The equation of state of the Hubbard model on a chain with four-rings, hexagons and five sites per cell

Spin-½ electrons move on an infinite one-dimensional lattice with sites A, B, C, D and E in each cell. Each cell's bonds, with the far end's cell offset in brackets, are of four types:
  α: A–D, A–E
  β: B–D, B–E, C–D, C–E
  γ: A–A(1)
  δ: C–B(1)
Coordination numbers are 4 for A, and 3 for B, C, D and E.

  H = −Σ_bonds t T_ij + Σ_sites U d_i,

with T_ij = Σ_σ (c†_iσ c_jσ + h.c.), n_i = n_i↑ + n_i↓ and d_i = n_i↑ n_i↓. Here t = 1 and U = 8. Let e(n) be the ground-state energy per site at n electrons per site. What do bounds on it prove about the chemical potential, the charge gap at n = 4/5 and phase separation?

Bounds are rounded outwards (lower ones down, upper ones up), and the lines' intercepts down. Percentages come from the printed numbers.

Lower bounds come from Anderson's argument. In a symmetry-averaged state equivalent terms have equal means, so one cell of H − μ Σ n_i has the same mean as any cluster operator h with the same total coefficient for each type of term. That mean is at least the lowest level of h over all particle numbers, or the sum of these if several clusters share h. The equivalent sites are B ~ C and D ~ E. The coefficients are optimized on the sites A0 C0 D0 B1 (I) and A0 C0 D0 A1 (II), and then on A0 C0 A1 B1 C1 D1 E1 A2, there with T_ij and S_i·S_j allowed on further pairs (S_i the spin at i), in 12 s a point. Sites are named by position, so B1 is site B of cell 1. Upper bounds are from matrix-product states of bond dimension up to 56. The gap between the two is given relative to the energy that the upper bound gains over uncorrelated sites, filled at random so as to minimize just the on-site terms.

At n = 4/5, with sites numbered from 1 as listed, the coefficients on four sites, at μ = 1.22, round to
  h on I = −0.85 T_13 − 2.65 T_23 − T_24 + 1.19 d_1 + 10.74 d_2 + 1.69 d_4 + 9.45 d_3 − 0.32 n_1 − 1.5 n_2 − 0.49 n_4 − 1.36 n_3.
  h on II = −1.15 T_13 − 1.35 T_23 − T_14 + 4.96 d_1 + 1.85 d_4 + 3.57 d_2 + 6.55 d_3 − 0.71 n_1 − 0.19 n_4 − 0.45 n_2 − 1.08 n_3.
With 0, 1, 2, … electrons the lowest levels are about 0.00, −4.30, −6.22, −6.654, −6.657, −5.55, −4.10, 4.27, 15.73 on I; 0.00, −2.71, −4.41, −4.895, −4.898, −2.70, 0.48, 5.46, 12.07 on II. The proved minima give e ≥ [−6.6568 − 4.8981 + 1.22 × 4]/5 ≥ −1.335. A separate certificate, not shown, has less rounded coefficients, and its own minima over all particle numbers give −1.334.

The table's other lower bounds, including all those on 8 sites, come from separate certificates that are not shown. Unless stated otherwise, what follows uses the better lower bound in each row. Each certificate holds at every density, as a line of slope μ below e(n).
n | lower bound, 4 sites | lower bound, 8 sites | upper bound | uncorrelated sites | gap | the better bound's line
1/5 | −0.657 | −0.617 | −0.567 | 0 | 8.8% | −0.058 − 2.798n
2/5 | −1.151 | −0.949 | −0.894 | 0 | 6.2% | −0.548 − 1.003n
3/5 | −1.395 | −1.031 | −0.936 | 0 | 10% | −1.192 + 0.267n
4/5 | −1.334 | −0.838 | −0.732 | 0 | 14% | −1.878 + 1.299n
1 | −0.999 | −0.489 | −0.442 | 0 | 11% | −4.487 + 3.998n
6/5 | 0.266 | 0.762 | 0.868 | 1.600 | 14% | −7.28 + 6.701n
Exactly, e(0) = 0 and e(2) = 8.

Since e is convex, its slopes on either side of n lie between those of any chords to a lower and a higher density. The best chords give:
  n = 1/5: μ ≥ (−0.617 − 0)/0.2 ≥ −3.09 and μ ≤ (−0.894 + 0.617)/0.2 ≤ −1.38
  n = 2/5: μ ≥ (−0.949 + 0.567)/0.2 ≥ −1.91 and μ ≤ (−0.936 + 0.949)/0.2 ≤ 0.07
  n = 3/5: μ ≥ (−1.031 + 0.894)/0.2 ≥ −0.69 and μ ≤ (−0.442 + 1.031)/0.4 ≤ 1.48
  n = 4/5: μ ≥ (−0.838 + 0.936)/0.2 ≥ 0.49 and μ ≤ (−0.442 + 0.838)/0.2 ≤ 1.98
  n = 1: μ ≥ (−0.489 + 0.732)/0.2 ≥ 1.21 and μ ≤ (0.868 + 0.489)/0.2 ≤ 6.79
  n = 6/5: μ ≥ (0.762 + 0.442)/0.2 ≥ 6.02 and μ ≤ (8 − 0.762)/0.8 ≤ 9.05
The charge gap at n = 4/5, the jump of the slope, is at most 1.98 − 0.49 = 1.49. Chords cannot show that it is positive.

If two densities coexist, e is linear between them. That rules out these pairs, and any that enclose them:
  0 and 2/5: mixed with weights 1/2 and 1/2, they have energy at least −0.475, but e(1/5) ≤ −0.567;
  1/5 and 3/5: mixed with weights 1/2 and 1/2, they have energy at least −0.824, but e(2/5) ≤ −0.894;
  2/5 and 4/5: mixed with weights 1/2 and 1/2, they have energy at least −0.894, but e(3/5) ≤ −0.936;
  4/5 and 6/5: mixed with weights 1/2 and 1/2, they have energy at least −0.038, but e(1) ≤ −0.442;
  1 and 2: mixed with weights 4/5 and 1/5, they have energy at least 1.208, but e(6/5) ≤ 0.868.

At a given μ the density minimizes e − μn. A line a + sn and a trial value Φ of e − μn then require a + (s − μ)n ≤ Φ.
  At μ = −1 the state with n = 2/5 reaches −0.494, so n ≥ (−0.494 + 0.058)/(−2.798 + 1) ≥ 0.24 and n ≤ (−0.494 + 1.192)/(0.267 + 1) ≤ 0.56.
  At μ = 1 the state with n = 3/5 reaches −1.536, so n ≥ (−1.536 + 0.548)/(−1.003 − 1) ≥ 0.49 and n ≤ (−1.536 + 4.487)/(3.998 − 1) ≤ 0.99.
  At μ = 3 the state with n = 1 reaches −3.442, so n ≥ (−3.442 + 1.878)/(1.299 − 3) ≥ 0.91 and n ≤ (−3.442 + 7.280)/(6.701 − 3) ≤ 1.04.
  At μ = 5 the state with n = 1 reaches −5.442, so n ≥ (−5.442 + 1.878)/(1.299 − 5) ≥ 0.96 and n ≤ (−5.442 + 7.280)/(6.701 − 5) ≤ 1.09.